One electron on the bare nuclei of C₃H₆F₃P (SMILES FC(F)(F)CCP)

The 13 nuclei of C₃H₆F₃P are fixed by this idealized Z-matrix, in bohr and degrees:
F1
C2 F1 2.55
F3 C2 2.55 F1 108
F4 C2 2.55 F1 108 F3 −115
C5 C2 2.85 F1 111 F3 120
C6 C5 2.9 C2 111 F1 60
P7 C6 3.5 C5 112 C2 180
H8 C5 2.05 C2 109 F1 −60
H9 C5 2.05 C2 109 F1 180
H10 C6 2.05 C5 110 C2 60
H11 C6 2.05 C5 110 C2 −60
H12 P7 2.65 C6 97 C5 170
H13 P7 2.65 C6 98 C5 75
One nonrelativistic electron in ℝ³ has H = −½Δ − Σ Zᵢ/rᵢ in atomic units. We enclose the deepest levels of this ion, C₃H₆F₃P⁶⁵⁺.

Bounds are rounded outwards (lower ones down, upper ones up). Percentages come from the printed numbers.

Near a nucleus Z, the other 12 attract by Φ + U₁ + U₂ + …, where the multipole Uₗ has the angular mean square (Mₗrˡ)²/(2l+1), so M₁ is the field. Its 1s level should be near e = −Z²/2 − Φ. Distances are shown rounded, but all sums use them unrounded.
F1: Φ = 6/2.55 + 2×9/4.13 + 6/4.45 + 6/5.44 + 15/8.70 + 1/4.94 + 1/6.19 + 1/6.12 + 1/4.87 + 1/9.68 + 1/8.74 ≈ 11.840, so e ≈ −52.340. The fields, 0.92 from C2, 0.53 from F3, 0.53 from F4, 0.30 from C5 and 8 more, combine to M₁ = 2.31; M₂ = 0.507 and M₃ = 0.146.
F3: Φ = 9/4.13 + 6/2.55 + 9/4.09 + 6/4.41 + 6/6.97 + 15/9.73 + 1/4.88 + 1/4.91 + 1/7.55 + 1/7.53 + 1/11.5 + 1/10.0 ≈ 11.357, so e ≈ −51.857. The fields, 0.92 from C2, 0.54 from F4, 0.53 from F1, 0.31 from C5 and 8 more, combine to M₁ = 2.36; M₂ = 0.541 and M₃ = 0.151.
F4: Φ = 9/4.13 + 6/2.55 + 9/4.09 + 6/4.52 + 6/5.56 + 15/8.81 + 2×1/6.23 + 1/5.000 + 1/5.01 + 1/9.99 + 1/9.97 ≈ 11.765, so e ≈ −52.265. The fields, 0.92 from C2, 0.54 from F3, 0.53 from F1, 0.29 from C5 and 8 more, combine to M₁ = 2.32; M₂ = 0.512 and M₃ = 0.147.
P7: Φ = 9/8.70 + 6/7.89 + 9/9.73 + 9/8.81 + 6/5.32 + 6/3.5 + 2×1/5.64 + 2×1/4.57 + 2×1/2.65 ≈ 8.132, so e ≈ −120.632. The fields, 0.49 from C6, 0.21 from C5, 0.14 from H12, 0.14 from H13 and 8 more, combine to M₁ = 1.18; M₂ = 0.183 and M₃ = 0.064.

Cutting space into disjoint balls and their exterior, with Neumann conditions, lowers every level. For a nucleus alone in a ball of radius d, the slopes of hydrogen's regular s and p solutions at Zd give floors, in units of Z²: P (d = 1) has its first two levels above −0.501×225 and −0.126×225; F (d = 1) has its first two levels above −0.501×81 and −0.149×81; C (d = 0.7) has no level under −0.522×36; H (d = 0.5) has no level under −3.056. In C2's ball the others attract by at most Σ Z/(distance − 0.7) ≈ 3×9/1.85 + 6/2.15 + 6/4.04 + 15/7.19 + 2×1/3.32 + 2×1/4.50 + 1/8.67 + 1/7.74, which rounds up to 22.3. The exterior's potential is harmonic, so it is lowest on some ball's surface. For each ball, here are that attraction, the floors under its first two levels, and the floor under the potential on its surface.
ball | others | first | second | surface
F1 | 15.9 | −56.5 | −28.0 | −24.9
C2 | 22.3 | −41.1 | – | −30.9
F3 | 15.2 | −55.8 | −27.3 | −24.2
F4 | 15.8 | −56.4 | −27.9 | −24.8
C5 | 18.4 | −37.2 | – | −27.0
C6 | 17.4 | −36.2 | – | −26.0
P7 | 10.3 | −123.1 | −38.7 | −25.3
H8 (the worst H) | 17.0 | −20.1 | – | −19.0
So at most 4 levels lie under ρ = −41.1, set by C2's first level, and the ground energy is at least −123.1, against −2178 for the united atom. The balls tried give no ρ a full hartree above the 1s levels of C, so those aren't enclosed.

With that count, Temple's lower bound lies about σ²/(−41.1 − e) under the energy of a trial function with variance σ². A plain 1s has σ² ≈ M₁²/Z² + 9M₂²/2Z⁴ + 45M₃²/Z⁶. The factor 1 + Σ Uₗ(1/(lZ²) + r/((l+1)Z)), over l ≤ L, cancels those multipoles and gains about 9M₁²/4Z⁴ + 15M₂²/2Z⁶ + 525M₃²/8Z⁸.
F1: σ² ≈ 2.31²/81 + 0.507²/1458 + 0.146²/11810 ≈ 0.066, and with every remainder bounded it is at most 0.066, costing 0.066/11.2 = 0.0059. Polarizing gains 0.0018 + 3.6×10⁻⁶ + 3.2×10⁻⁸, and leaves σ² ≤ 0.00029, 2.8×10⁻⁵, 2.5×10⁻⁵ for L = 1, 2, 3.
F3: σ² ≈ 2.36²/81 + 0.541²/1458 + 0.151²/11810 ≈ 0.069, and with every remainder bounded it is at most 0.069, costing 0.069/10.8 = 0.0064. Polarizing gains 0.0019 + 4.1×10⁻⁶ + 3.5×10⁻⁸, and leaves σ² ≤ 0.00033, 3.1×10⁻⁵, 2.8×10⁻⁵ for L = 1, 2, 3.
F4: σ² ≈ 2.32²/81 + 0.512²/1458 + 0.147²/11810 ≈ 0.067, and with every remainder bounded it is at most 0.067, costing 0.067/11.2 = 0.0060. Polarizing gains 0.0018 + 3.7×10⁻⁶ + 3.3×10⁻⁸, and leaves σ² ≤ 0.00030, 2.9×10⁻⁵, 2.6×10⁻⁵ for L = 1, 2, 3.
P7: σ² ≈ 1.18²/225 + 0.183²/11250 + 0.064²/253125 ≈ 0.0062, and with every remainder bounded it is at most 0.0063, costing 0.0063/79.5 = 7.9×10⁻⁵. Polarizing gains 6.2×10⁻⁵ + 2.2×10⁻⁸ + 1.0×10⁻¹⁰, and leaves σ² ≤ 3.4×10⁻⁶, 4.6×10⁻⁸, 2.8×10⁻⁸ for L = 1, 2, 3.

Lehmann's method treats the 4 functions together: if (H−λ)(H−ρ) is negative on the span of m of them, m levels lie between λ and ρ. Terms between sites are bounded by Cauchy–Schwarz. This and Ritz's upper bounds take 0.5 s of interval arithmetic. The table has each level's enclosure without polarization, its widths before rounding as L grows, and the best enclosure.
level | near | L=0 | widths at L=1, 2, 3 | best | width/Φ
1 | P7 | [−120.631738, −120.631659] | 4×10⁻⁸, 5×10⁻¹⁰, 3×10⁻¹⁰ | [−120.631721433, −120.631721432] | 1×10⁻⁸%
2 | F1 | [−52.3455, −52.3395] | 3×10⁻⁵, 2×10⁻⁶, 2×10⁻⁶ | [−52.341390, −52.341387] | 3×10⁻⁵%
3 | F4 | [−52.2709, −52.2648] | 3×10⁻⁵, 2×10⁻⁶, 2×10⁻⁶ | [−52.266723, −52.266721] | 2×10⁻⁵%
4 | F3 | [−51.8636, −51.8571] | 3×10⁻⁵, 2×10⁻⁶, 2×10⁻⁶ | [−51.859081, −51.859078] | 3×10⁻⁵%

The F levels spread over at least 0.482, from F1 up to F3. To more digits F3's e is in [−51.8571607, −51.8571606], so level 4 lies between 0.00191 and 0.00193 below it. The balls' −123.1 was 2.0% too low.